Rotating before bounding: the transverse-field Ising model on two triangles that share a side

Each site has a spin ½ with Pauli matrices X, Y, Z, and a string is a product of these. Enclose the lowest eigenvalue E₀ of
  (a) H = −Z₁Z₂ − 4Z₁Z₃ − 3Z₂Z₃ − 4Z₂Z₄ − Z₃Z₄ − 2X₁ − 2X₂ − 2X₃ − 2X₄
  (b) H = −3Z₁Z₂ − 3Z₁Z₃ − 3Z₂Z₃ − 3Z₂Z₄ − 3Z₃Z₄ − 5X₁ − X₂ − X₃ − 5X₄

Bounds, including intermediate ones, are rounded outwards (lower ones down, upper ones up). Percentages come from the rounded numbers as printed.

(a) A sum Σ aP of mutually anticommuting strings squares to Σ a², so it is at least −√(Σ a²). Splitting the terms into such groups,
  −2X₁ − Z₁Z₂ ≥ −√(4 + 1) = −√5
  −2X₂ − 3Z₂Z₃ ≥ −√(4 + 9) = −√13
  −2X₃ − 4Z₁Z₃ ≥ −√(4 + 16) = −2√5
  −2X₄ − 4Z₂Z₄ ≥ −√(4 + 16) = −2√5
  −Z₃Z₄ ≥ −1
and E₀ ≥ −1 − 5√5 − √13 ≥ −15.7859.

A unitary U = exp(iθG/2) keeps the spectrum but changes this bound, so G and θ can be chosen to improve it. A string P that anticommutes with G becomes U†PU = cP + i·sPG, where c = cos θ and s = sin θ. G = Z₂Y₄ with c = 0.96, s = −0.28 sends
  −4Z₂Z₄ → −3.84Z₂Z₄ + 1.12X₄, −Z₃Z₄ → −0.96Z₃Z₄ + 0.28Z₂Z₃X₄, −2X₂ → −1.92X₂ + 0.56Y₂Y₄, −2X₄ → −1.92X₄ − 0.56Z₂Z₄
and gives H′ = −Z₁Z₂ − 4Z₁Z₃ − 3Z₂Z₃ − 4.4Z₂Z₄ − 0.8X₄ − 0.96Z₃Z₄ + 0.28Z₂Z₃X₄ − 2X₁ − 1.92X₂ + 0.56Y₂Y₄ − 2X₃.
G = Z₁Y₃ with c = 0.6, s = 0.8 sends
  −4Z₁Z₃ → −2.4Z₁Z₃ − 3.2X₃, −3Z₂Z₃ → −1.8Z₂Z₃ − 2.4Z₁Z₂X₃, −0.96Z₃Z₄ → −0.576Z₃Z₄ − 0.768Z₁X₃Z₄, 0.28Z₂Z₃X₄ → 0.168Z₂Z₃X₄ + 0.224Z₁Z₂X₃X₄, −2X₁ → −1.2X₁ − 1.6Y₁Y₃, −2X₃ → −1.2X₃ + 1.6Z₁Z₃
and gives H″ = −Z₁Z₂ − 0.8Z₁Z₃ − 4.4X₃ − 1.8Z₂Z₃ − 2.4Z₁Z₂X₃ − 4.4Z₂Z₄ − 0.8X₄ − 0.576Z₃Z₄ − 0.768Z₁X₃Z₄ + 0.168Z₂Z₃X₄ + 0.224Z₁Z₂X₃X₄ − 1.2X₁ − 1.6Y₁Y₃ − 1.92X₂ + 0.56Y₂Y₄.

Grouping again,
  −1.2X₁ − 2.4Z₁Z₂X₃ − 0.8Z₁Z₃ ≥ −2.8
  −1.92X₂ + 0.224Z₁Z₂X₃X₄ + 0.168Z₂Z₃X₄ − 4.4Z₂Z₄ ≥ −4.809
  −Z₁Z₂ ≥ −1
  −4.4X₃ − 1.8Z₂Z₃ − 1.6Y₁Y₃ ≥ −5.016
  −0.8X₄ − 0.768Z₁X₃Z₄ − 0.576Z₃Z₄ + 0.56Y₂Y₄ ≥ −1.37
so E₀ ≥ −14.995.

For an upper bound, use the original H and take these blocks side by side (unnormalized, with Z = 1 on ↑):
  5|↑⟩ + |↓⟩ on site 1, with ⟨X₁⟩ = 5/13, ⟨Z₁⟩ = 12/13
  7|↑⟩ + |↓⟩ on site 2, with ⟨X₂⟩ = 7/25, ⟨Z₂⟩ = 24/25
  7|↑⟩ + |↓⟩ on site 3, with ⟨X₃⟩ = 7/25, ⟨Z₃⟩ = 24/25
  5|↑⟩ + |↓⟩ on site 4, with ⟨X₄⟩ = 5/13, ⟨Z₄⟩ = 12/13
A term's mean is the product of its parts' means in the blocks. This gives ⟨H⟩ = −(12/13)·(24/25) − 4·(12/13)·(24/25) − 3·(24/25)·(24/25) − 4·(24/25)·(12/13) − (24/25)·(12/13) − 2·(5/13) − 2·(7/25) − 2·(7/25) − 2·(5/13) = −14.2848.

Hence −14.995 ≤ E₀ ≤ −14.2848, a gap of 5.0% of the trial energy's depth below the spectrum's mean (at 0). Numerically (uncertified) E₀ ≈ −14.4537, so the lower bound has 76% of the slack.

(b) Grouping the terms,
  −5X₁ − 3Z₁Z₂ ≥ −√(25 + 9) = −√34
  −X₂ − 3Z₂Z₃ ≥ −√(1 + 9) = −√10
  −X₃ − 3Z₁Z₃ ≥ −√(1 + 9) = −√10
  −5X₄ − 3Z₂Z₄ ≥ −√(25 + 9) = −√34
  −3Z₃Z₄ ≥ −3
and E₀ ≥ −3 − 2√10 − 2√34 ≥ −20.9865.

G = Y₁Z₃ with c = 0.96, s = 0.28 sends
  −3Z₁Z₂ → −2.88Z₁Z₂ − 0.84X₁Z₂Z₃, −3Z₁Z₃ → −2.88Z₁Z₃ − 0.84X₁, −5X₁ → −4.8X₁ + 1.4Z₁Z₃, −X₃ → −0.96X₃ − 0.28Y₁Y₃
and gives H′ = −2.88Z₁Z₂ − 0.84X₁Z₂Z₃ − 1.48Z₁Z₃ − 5.64X₁ − 3Z₂Z₃ − 3Z₂Z₄ − 3Z₃Z₄ − X₂ − 0.96X₃ − 0.28Y₁Y₃ − 5X₄.
G = Z₂Y₄ with c = 0.96, s = 0.28 sends
  −3Z₂Z₄ → −2.88Z₂Z₄ − 0.84X₄, −3Z₃Z₄ → −2.88Z₃Z₄ − 0.84Z₂Z₃X₄, −X₂ → −0.96X₂ − 0.28Y₂Y₄, −5X₄ → −4.8X₄ + 1.4Z₂Z₄
and gives H″ = −2.88Z₁Z₂ − 0.84X₁Z₂Z₃ − 1.48Z₁Z₃ − 5.64X₁ − 3Z₂Z₃ − 1.48Z₂Z₄ − 5.64X₄ − 2.88Z₃Z₄ − 0.84Z₂Z₃X₄ − 0.96X₂ − 0.28Y₂Y₄ − 0.96X₃ − 0.28Y₁Y₃.

Grouping again,
  −5.64X₁ − 2.88Z₁Z₂ − 0.28Y₁Y₃ ≥ −6.339
  −0.96X₂ − 3Z₂Z₃ ≥ −3.15
  −0.96X₃ − 1.48Z₁Z₃ − 0.84X₁Z₂Z₃ ≥ −1.954
  −5.64X₄ − 2.88Z₃Z₄ − 0.28Y₂Y₄ ≥ −6.339
  −0.84Z₂Z₃X₄ − 1.48Z₂Z₄ ≥ −1.702
so E₀ ≥ −19.484.

For an upper bound, use the original H and take these blocks side by side:
  3|↑↑⟩ + |↓↑⟩ on sites 1 and 2, with ⟨X₁⟩ = 3/5, ⟨Z₁⟩ = ⟨Z₁Z₂⟩ = 4/5, ⟨X₂⟩ = 0, ⟨Z₂⟩ = 1
  3|↑↑⟩ + |↑↓⟩ on sites 3 and 4, with ⟨X₃⟩ = 0, ⟨Z₃⟩ = 1, ⟨X₄⟩ = 3/5, ⟨Z₄⟩ = ⟨Z₃Z₄⟩ = 4/5
This gives ⟨H⟩ = −3·(4/5) − 3·(4/5) − 3 − 3·(4/5) − 3·(4/5) − 5·(3/5) − 5·(3/5) = −93/5 = −18.6.

Hence −19.484 ≤ E₀ ≤ −18.6, a gap of 4.8% of the trial energy's depth below the spectrum's mean (at 0). Numerically E₀ ≈ −18.8529, so the lower bound has 71% of the slack.